Borromean windows of AAAAB and its parts, in Yukawa wells

Particles move in the three-dimensional continuum at zero total momentum, with H = Σkᵢpᵢ² + gΣxᵢⱼ v(rᵢⱼ), p = −i∇ and v(r) = −exp(−r)/r. Here k = ħ²/2m is 1 for A and 1 for B, and x is 0.8 for AA and 1 for AB. Like particles are bosons. For AAA, AAB, AAAA, AAAB and AAAAB, numbered as written, bound the critical g above which H has negative spectrum. Which can be bound while none of their parts is?

Bounds are rounded outwards (lower ones down, upper ones up), which can only narrow a proved window. The table's ratios come from the printed bounds, and are also rounded outwards.

Counting nodes at zero energy shows that p² + gv first binds at g₀ ∈ [1.6798, 1.6799]. So a pair binds at g₀(kᵢ + kⱼ)/x, which is in [4.199, 4.200] for AA and [3.359, 3.360] for AB.
If the kinetic energy T is at least Σaᵢⱼpᵢⱼ², with each pᵢⱼ conjugate to rᵢⱼ, then H ≥ 0 for g ≤ g₀ min(a/x). The naive shares (kᵢ + kⱼ)/(number of bodies − 1) drop each pair's overall motion, and Hall and Post's (kᵢ + kⱼ)(mᵢ + mⱼ)/Σm do not. Better still, take a simplex with squared edges Dᵢⱼ, put (Dⱼₗ − Dᵢₗ)/2Dᵢⱼ of each spectator's pₗ into pᵢⱼ, match T whenever pᵢ = −pⱼ and the rest vanish, and tune D until a is nearly proportional to x. Shares and their equations are exact rationals, used unrounded, and decimals of a/x are rounded down. In the other direction, a trial state has negative energy above g = ⟨T⟩/⟨−Σxv⟩.

AAA. For AA, the naive a/x = 5/4 gives 2.099, and Hall and Post's 5/3 gives 2.799. A Gaussian with ⟨r²⟩ ≈ 4.05 has ⟨T⟩ ≤ 2.224 and ⟨Σxv⟩ ≤ −0.4922, so its energy is negative from g = 4.519.

AAB. For AA and AB, the naive a/x = (5/4, 1) gives 1.679, and Hall and Post's (5/3, 4/3) gives 2.239. Edges D₁₂ = 23 and D₁₃ = 21 give p₁₂ = (p₁ − p₂)/2 and p₁₃ = (p₁ − p₃)/2 − (1/21)p₂. Matching needs
a₁₂ + 0.5998 a₁₃ ≈ 2
(1/4) a₁₂ + 1.2046 a₁₃ ≈ 2
so T ≈ 1.147 p₁₂² + 1.422 (p₁₃² + p₂₃²). Now a/x ≥ (1.433, 1.422), and nothing binds up to 2.388. A Gaussian with ⟨r²⟩ ≈ (4.32, 3.95) has ⟨T⟩ ≤ 2.217 and ⟨Σxv⟩ ≤ −0.5738, so its energy is negative from g = 3.864.

AAAA. For AA, the naive a/x = 5/6 gives 1.399, and Hall and Post's 5/4 gives 2.099. A Gaussian with ⟨r²⟩ ≈ 4.05 has ⟨T⟩ ≤ 3.336 and ⟨Σxv⟩ ≤ −0.9844, so its energy is negative from g = 3.389.

AAAB. For AA and AB, the naive a/x = (5/6, 2/3) gives 1.119, and Hall and Post's (5/4, 1) gives 1.679. Edges D₁₂ = 11 and D₁₄ = 10 give p₁₂ = (p₁ − p₂)/2 and p₁₄ = (p₁ − p₄)/2 − (1/20)(p₂ + p₃). Matching needs
(3/2) a₁₂ + (121/200) a₁₄ = 2
(1/2) a₁₂ + (281/200) a₁₄ = 2
so T = (320/361) (p₁₂² + p₁₃² + p₂₃²) + (400/361) (p₁₄² + p₂₄² + p₃₄²). Now a/x ≥ (1.108, 1.108), and nothing binds up to 1.861. A Gaussian with ⟨r²⟩ ≈ (4.26, 3.90) has ⟨T⟩ ≤ 3.324 and ⟨Σxv⟩ ≤ −1.106, so its energy is negative from g = 3.006.

AAAAB. For AA and AB, the naive a/x = (5/8, 1/2) gives 0.839, and Hall and Post's (1, 4/5) gives 1.343. Edges D₁₂ = 11 and D₁₅ = 10 give p₁₂ = (p₁ − p₂)/2 and p₁₅ = (p₁ − p₅)/2 − (1/20)(p₂ + p₃ + p₄). Matching needs
2 a₁₂ + 0.605 a₁₅ = 2
(3/4) a₁₂ + 1.6075 a₁₅ = 2
so T ≈ 0.7261 (p₁₂² + p₁₃² + p₁₄² + p₂₃² + p₂₄² + p₃₄²) + 0.9054 (p₁₅² + p₂₅² + p₃₅² + p₄₅²). Now a/x ≥ (0.9076, 0.9053), and nothing binds up to 1.520. A Gaussian with ⟨r²⟩ ≈ (4.23, 3.86) has ⟨T⟩ ≤ 4.431 and ⟨Σxv⟩ ≤ −1.802, so its energy is negative from g = 2.459.

Sums of correlated Gaussians (their number and time in brackets) give upper bounds. The last column is the critical g relative to the g at which one of the cluster's pairs first binds, so it is at most 1.
cluster | critical g ≥ | ≤, small basis | ≤, large basis | ratio
AAA | 2.799 | 3.415 (8, 0.2 s) | 3.400 (32, 2.6 s) | [0.666, 0.810]
AAB | 2.388 | 2.941 (8, 0.1 s) | 2.898 (32, 1.0 s) | [0.710, 0.863]
AAAA | 2.099 | 2.761 (6, 0.8 s) | 2.746 (28, 16 s) | [0.499, 0.654]
AAAB | 1.861 | 2.471 (6, 0.2 s) | 2.429 (28, 3.2 s) | [0.553, 0.724]
AAAAB | 1.520 | 2.092 (6, 0.9 s) | 2.069 (28, 28 s) | [0.452, 0.616]
AAA is bound with no bound part for 3.400 < g ≤ 4.199. AAB is bound with no bound part for 2.898 < g ≤ 3.359. AAAA is bound with no bound part for 2.746 < g ≤ 2.799. AAAB has negative spectrum before any pair does, but AAB is only excluded up to 2.388, so which of them binds first is undecided. AAAAB has negative spectrum before any pair does, but AAAB is only excluded up to 1.861, so which of them binds first is undecided.